An acceptor in a spherical valence band without spin–orbit coupling under uniaxial strain

The Luttinger parameters are γ₁ = 1 and γ₂ = γ₃ = −0.2. With spin-1 matrices J, in effective atomic units, H = 0.1p² + 0.6(p·J)² − 0.25J_z² − 1/r. Enclose E, the lowest level with F_z = L_z + J_z = 0 and odd parity, in the 3D continuum.

Bounds are rounded outwards (lower ones down, upper ones up), and each ε up to which W ≥ 0 is proved is rounded down. Gaps and percentages come from the printed numbers.

The bands' inverse masses are 1.4 and 0.2. At p = 0 the states J_z = 1, 0, −1 have energies −0.25, 0 and −0.25, so the lowest edge is E₀ = −0.25. The kinetic energy is ½p·Gp for a 9×9 matrix G, whose symmetric choice has eigenvalues −1, 0.8 (×5) and 2 (×3). The momenta commute, so 0.6iε_abc J_c can be added to G_ab for free, which makes them 0.2 (×6) and 2.6 (×3).

The kinetic energy is at least 0.1p², and the sector's lowest Coulomb level has n = 2, so E ≥ −1/(2·0.2·2²) − 0.25 ≥ −0.8750. From above, the trial function r e^(−λr) with nℓ, m, spin = 2p, 1, −1 has ⟨H⟩ = 0.46λ² − 0.5λ − 0.25, and λ = 0.54 gives E ≤ −0.3858.

To prove E ≥ ε, show that H − ε has no negative eigenvalue. For a share t of the kinetic energy, write H − ε = [t(p² + λ²)/2 − 1/r] + W. The bracket is diagonal in the Sturmians, which are Coulomb functions with the common exponent λ and ⟨1/r⟩ = 1. Its entries are tλn − 1, with n = radial nodes + ℓ + 1, so only the first few are negative. W is a sum of squares ‖Xψ‖². Projecting each Xψ on a few Sturmians can only lower it, and leaves a finite matrix (Bazley–Fox).

Now every square is projected on n ≤ N + 1 and ℓ ≤ max ℓ + 1. The upper bound is Rayleigh–Ritz's on n ≤ N, with its own λ, and both are checked in interval arithmetic.
N | max ℓ | functions | λ | t | lower | upper | gap/binding | seconds, given λ
2 | 1 | 3 | 2.3 | 0.199 | −0.8169 | −0.797 | 0.035 | 0.08
3 | 2 | 6 | 2.3 | 0.199 | −0.8139 | −0.801 | 0.023 | 0.09
4 | 3 | 12 | 2.3 | 0.199 | −0.81315 | −0.81263 | 9.2e-4 | 0.09
6 | 5 | 27 | 2.3 | 0.199 | −0.813034 | −0.812984 | 8.9e-5 | 0.1
8 | 6 | 45 | 2.3 | 0.199 | −0.8130176 | −0.8130047 | 2.3e-5 | 0.1
11 | 7 | 84 | 2.3 | 0.199 | −0.8130122 | −0.81300944 | 4.9e-6 | 0.1
15 | 8 | 132 | 2.3 | 0.199 | −0.81301066 | −0.81301007 | 1.0e-6 | 0.2
21 | 9 | 240 | 2.3 | 0.199 | −0.81301026 | −0.81301013 | 2.3e-7 | 0.4
The binding energy obeys 0.56301013 ≤ E₀ − E ≤ 0.56301026, and relative gaps use its lower end. The earlier lower bound falls short of the best upper one by 11% (heaviest mass).

At N = 8 and ε = −0.8130176, W = ½p·(G − 0.199)p + diag(0.0366626, 0.2866626, 0.0366626).

At N = 8 and λ = 2.3, a small t leaves more Sturmians with tλn < 1, and a large t makes W ≥ 0 fail sooner:
t | 1/(tλ) | W ≥ 0 is proved up to ε = | lower
0.02 | 21.7 | −0.3029 | none found
0.05 | 8.70 | −0.3823 | −0.8148
0.1 | 4.35 | −0.5145 | −0.81369
0.19 | 2.29 | −0.7526 | −0.813054
0.199 | 2.18 | −0.7764 | −0.8130176

The best Ritz function's moments (uncertified), with the first trial's in brackets, are ⟨1/r⟩ ≈ 1.22 (0.270), ⟨r⟩ ≈ 1.04 (4.63), ⟨p²⟩ ≈ 6.02 (0.292) and ⟨J_z²⟩ ≈ 0.818 (1.00). The weights of ℓ = 1, 3 and 5 are 0.98397, 0.01595 and 7.1e-5.

Other levels, bounded the same way:
sector | level | lower | upper | level − E ≥ | ≤
F_z = 1, even | 1 | −1.23952 | −1.23938 | −0.42651 | −0.42636
F_z = 0, even | 1 | −1.06911 | −1.06894 | −0.25610 | −0.25592
F_z = 1, odd | 1 | −0.49794 | −0.49792 | 0.31507 | 0.31510

Varying the coefficient of J_z²:
coefficient of J_z² | E₀ | binding at least | at most
0 | 0 | 0.62499 | 0.62504
−0.125 | −0.125 | 0.58929 | 0.58931
−0.25 | −0.25 | 0.56301 | 0.56302
−0.5 | −0.5 | 0.52744 | 0.52750
−1 | −1 | 0.48810 | 0.48811